Moment hierarchy for the transverse-field Ising ferromagnet on a modulated honeycomb lattice, J = (−0.8, −1, −1, −0.5), h = 1.5

Spins 1/2 with Pauli matrices X, Y, Z sit on an infinite honeycomb lattice with a periodic pattern of couplings. Its 2D cell has eight sites (A1 to A4, B1 to B4), and B2(−1,0) is B2 shifted by (−1,0) cells. Each cell's twelve bonds form four symmetry classes:
class 1, J₁ = −0.8: A1–A2, A3–A4 (making dimers)
class 2, J₂ = −1: B1–B2, B1–B2(−1,0), B3–B4, B3–B4(−1,0) (making chains)
class 3, J₃ = −1: A1–A2(1,0), A3–A4(1,0) (making dimers)
class 4, J₄ = −0.5: A1–B1, A2–B3, A3–B2, A4–B4(0,−1) (making dimers)
H = Σ J ZᵢZⱼ − h Σ Xᵢ counts each bond once, with h = 1.5. Bound the ground-state energy per site, e.

Bounds and proved ranges are rounded outwards (lower ends down, upper ends up), and a tiny safety margin can shift even round values. Gaps and percentages come from the printed numbers.

Let z₁, z₂, z₃, z₄ be the means of ⟨ZZ⟩ over each class and x(A), x(B) those of ⟨X⟩ over each letter's sites. Then e = −0.2 z₁ − 0.5 z₂ − 0.25 z₃ − 0.25 z₄ − 0.75 x(A) − 0.75 x(B). A site's X term anticommutes with its half of its bonds, of norm 1.15 at an A site and 1.25 at a B site. Their squares add, so e ≥ −(1/2)√(1.5² + 1.15²) − (1/2)√(1.5² + 1.25²) ≥ −1.9214.

Any state bounds e from above. These repeat a unit along the given cell vectors, perhaps with commuting or disjoint gates on top, so that interval arithmetic can evaluate them on the infinite lattice.
optimized unit | repeated by | e ≤
eight unentangled spins | (1,0) (0,1) | −1.6693
eight spins with 12 commuting gates exp(−iθSᶻSᶻ), one a bond, in local axes | (1,0) (0,1) | −1.6963
two 12-site clusters | (3,0) (1,1) | −1.6925
one 16-site cluster joined by two 4-site, two 3-site and one 2-site gate | (2,0) (0,1) | −1.7001

The matrix ⟨P†Q⟩ over any list of operators is positive semidefinite in every state. A ground state averaged over symmetries keeps its energy, so entries can be equated under translations and 4 point operations, and many vanish or coincide by spin symmetries and time reversal. Optimizing over the remaining entries, or moments, is a semidefinite program, whose dual certificate is verified in interval arithmetic. Lists are centred on A1 and B1, with 1 included, and reach is the sum of an operator's sites' distances from the centre, in bonds. For example, with A1, A2, A2(1,0), B1 as sites 0 to 3, the matrix's real part includes
P \ Q | Z₀ | Z₁ | Z₂ | Z₃ | iY₀
Z₀ | 1 | z₁ | z₃ | z₄ | x(A)
Z₁ | z₁ | 1 | ⟨Z₁Z₂⟩ | ⟨Z₁Z₃⟩ | 0
Z₂ | z₃ | ⟨Z₁Z₂⟩ | 1 | ⟨Z₂Z₃⟩ | 0
Z₃ | z₄ | ⟨Z₁Z₃⟩ | ⟨Z₂Z₃⟩ | 1 | 0
iY₀ | x(A) | 0 | 0 | 0 | 1

rung | operators added (how many at each centre) | moments | e ≥ | relative gap to −1.7001 | seconds
1 | X, Y, Z to reach 1 (12+12); H's own bond strings to reach 1 (3+3) | 44 | −1.7935 | 5.5% | <0.1
2 | X, Y, Z to reach 2 (30+30) | 137 | −1.7481 | 2.8% | <0.1
3 | other Pauli strings on bonds to reach 1 (24+24) | 311 | −1.7295 | 1.7% | 0.1
4 | products of spins two steps apart to reach 2 (81+81) | 1113 | −1.7237 | 1.4% | 0.9
5 | three-spin products to reach 2 (81+81) | 1113 | −1.7223 | 1.3% | 0.9
6 | X, Y, Z to reach 3 (57+57); H's own bond strings to reach 5 (21+21) | 4160 | −1.7137 | 0.80% | 20
Three-spin products live on connected triples.

Starting from rung 5's −1.7223, each group of operators is either dropped or extended by one shell, and the extensions' gains were used to choose rung 6:
operators | e ≥ if dropped | next reach (how many) | moments | e ≥ if extended
X, Y, Z | −1.7225 | 3 (57+57) | 3030 | −1.7139
H's own bond strings | −1.7223 | 3 (9+9) | 1422 | −1.7216
other Pauli strings on bonds | −1.7225 | not run | – | –
products of spins two steps apart | −1.7249 | not run | – | –
three-spin products | −1.7237 | not run | – | –
Dropping products of spins two steps apart costs most, 0.0026 or 12% of that rung's gap. Of the extensions that were run, that of X, Y, Z gains most, 0.0084 or 38% of that rung's gap. Adding other Pauli strings on bonds gained 0.0186 at first, but only 0.0002 of that is lost by dropping them now.

Rung 6 raises the −1.9214 found by hand to −1.7137, with a separate certificate that isn't printed. So −1.7137 ≤ e ≤ −1.7001, which is 0.0308 to 0.0444 below the unentangled state's −1.6693. Quantum Monte Carlo on 960 sites at temperature 1/10 gives an uncertified −1.7012 ± 0.0004, 92% of the way from the lower bound to the upper. Minimizing and maximizing a mean under rung 5 and e ≤ −1.7001 bounds it too.
symmetry-averaged mean | rung 6, uncertified | best trial state | proved range
z₁ | 0.484 | 0.499 | 0.195 to 0.717
z₂ | 0.540 | 0.558 | 0.302 to 0.744
z₃ | 0.511 | 0.526 | not run
z₄ | 0.458 | 0.472 | not run
x(A) | 0.752 | 0.733 | not run
x(B) | 0.721 | 0.696 | 0.534 to 0.894
ZZ on A1–B2 (2 steps) | 0.419 | not run | 0.118 to 0.656
ZZ on A1–B3 (2 steps) | 0.417 | not run | 0.097 to 0.657
ZZ on A1–B4 (3 steps) | 0.411 | not run | 0.064 to 0.665
ZZ on A1–B1(1,0) (3 steps) | 0.415 | not run | not run
ZZ on A1–A4 (4 steps) | 0.394 | not run | not run

At other values of h, rung 5 and a state with commuting gates, its repeating unit and angles chosen afresh for each row, give these bounds, beside some of the rung's uncertified means:
h | e ≥ | e ≤ | relative gap | x(A) | x(B) | ZZ on A1–B2
0 | −1.2001 | −1.1999 | 0.017% | 0.00 | 0.00 | 1.00
0.5 | −1.2528 | −1.2524 | 0.032% | 0.22 | 0.21 | 0.95
1 | −1.4196 | −1.4139 | 0.40% | 0.48 | 0.45 | 0.78
2 | −2.1433 | −2.1213 | 1.0% | 0.91 | 0.90 | 0.15
2.5 | −2.6089 | −2.5991 | 0.38% | 0.95 | 0.95 | 0.07
3.5 | −3.5754 | −3.5722 | 0.090% | 0.98 | 0.98 | 0.03